Bosons with three-body repulsion on the simple cubic lattice at filling 1

Each site of the infinite simple cubic lattice holds any number of bosons, n = b†b. A site has 6 neighbours.
H = −Σ_⟨ij⟩ K_ij + Σ u_i, with K_ij = b_i†b_j + h.c. and u = (3/2)n(n − 1) + 4n(n − 1)(n − 2).
Bound e, the lowest energy per site at mean density ⟨n⟩ = 1.

Bounds and percentage ranges are rounded outwards (lower ends down, upper ends up). Gaps and other percentages come from the printed numbers.

Anderson's bound writes H as a sum of overlapping cluster Hamiltonians h, each at least its lowest level. A chemical potential handles the density: replacing u by v = u + n shifts e by 1. Each h conserves N = Σ n, so small N can be diagonalized (levels at or near the minimum are rounded down, to certified floors). For the tail of large N, h is bounded by a sum of one-site floors, since ±K_ij ≤ n_i + n_j.
A bond has h = −K₁₂ + (1/6)(v₁ + v₂). On |1, 1⟩, |2, 0⟩ (symmetrized) it is [1/3, −2; −2, 5/6]. For N = 0…4 the lowest levels are 0, −0.833, −1.4323, −1.405, −0.261. For whole n the floor is (2/3)n³ − 1.75n² + 0.25n ≥ 5n − 12 on each end, so h ≥ 5N − 24, which is at least 1 from N = 5 on. So e ≥ −1 + 3 × (−1.4323) ≥ −5.297.

For the star of bonds around a site, let h be 0.55u + 0.8n at the centre, plus the mean of 0.45u + 0.9n − 3K over its 6 neighbours. For N = 0…10 the lowest levels are 0, −0.792, −1.412, −1.884, −2.239, −2.494, −2.654, −2.7211, −2.689, −2.548, −2.279, and none is below −1.856 from there to N = 15. For whole n the floor is 2.2n³ − 5.775n² + 1.375n ≥ 2n − 6.75 on the centre and 0.3n³ − 0.7875n² + 0.1375n ≥ 2n − 4.575 on each of 6 tips, so h ≥ 2N − 34.2, which is at least −2.2 from N = 16 on. The stars add up to H with u replaced by u + 1.7n, so e ≥ −1.7 − 2.7211 ≥ −4.422.

Trial states bound e from above. The best Gutzwiller product of one-site states that was found has probabilities P(0), P(1), … ≈ 0.254, 0.504, 0.231, 0.011, <0.001, … with |⟨b⟩| = 0.93. From its unrounded amplitudes, on-site energy 1.069 and hopping −5.188 give e ≤ −4.119. Products of clusters of 2 sites, holding 1/6 of the bonds, give −4.131. Those of 4 sites, holding 1/3 of the bonds, give −4.143.

In the table, a cluster's bonds first have equal weights within a class, each with its share of its ends. Then each u, n and bond gets its own weight. The chemical potential is optimized for every entry. Sectors up to the listed N are certified one by one, on symmetric states, which hold the lowest level by Perron–Frobenius. Gaps from the reweighted bounds to −4.143 are relative to T = 5.20, the size of the hopping energy in the cluster product.
clusters | sites | N ≤ | states in the largest sector | e ≥ (equal) | e ≥ (reweighted) | gap | seconds
bonds | 2 | 24 | 13 | −5.297 | −5.297 | 22% | 0.07
4-rings | 4 | 10 | 47 | −4.692 | −4.692 | 11% | 0.06
two 4-rings on one bond | 6, 6 | 15 | 3936 | −4.537 | −4.513 | 7.1% | 2
stars | 7 | 17 | 797 | −4.424 | −4.422 | 5.4% | 0.7

For the stars, leaving the weights of n or of u unoptimized gives −4.422 or −4.424. With all weights free, also making equivalent sites agree on every P(n) up to n = 4 gives −4.420. At the reweighted optimum (−4.422) the 7-site cluster has N = 7, and P(n) ≈ 0.246, 0.516, 0.229, 0.009, <0.001, … on a site of degree 6, against 0.253, 0.505, 0.231, 0.011, <0.001, … in the cluster product. Thus −4.420 ≤ e ≤ −4.143, and the Gutzwiller bound is too high by 0.46% to 5.8% of T.

With the hopping scaled by s, using reweighted stars:
s | e ≥ | Gutzwiller e ≤ | its largest |⟨b⟩|
1/4 | −0.604 | −0.494 | 0.83
1/2 | −1.802 | −1.619 | 0.89
3/4 | −3.090 | −2.842 | 0.91
5/4 | −5.783 | −5.432 | 0.94
3/2 | −7.165 | −6.772 | 0.95
2 | −9.976 | −9.511 | 0.96
As e is concave in s, the true hopping energy at s = 1 is at least (−9.976 + 4.143)/1 = −5.833 and at most (−4.143 + 0.604)/0.75 < −4.718.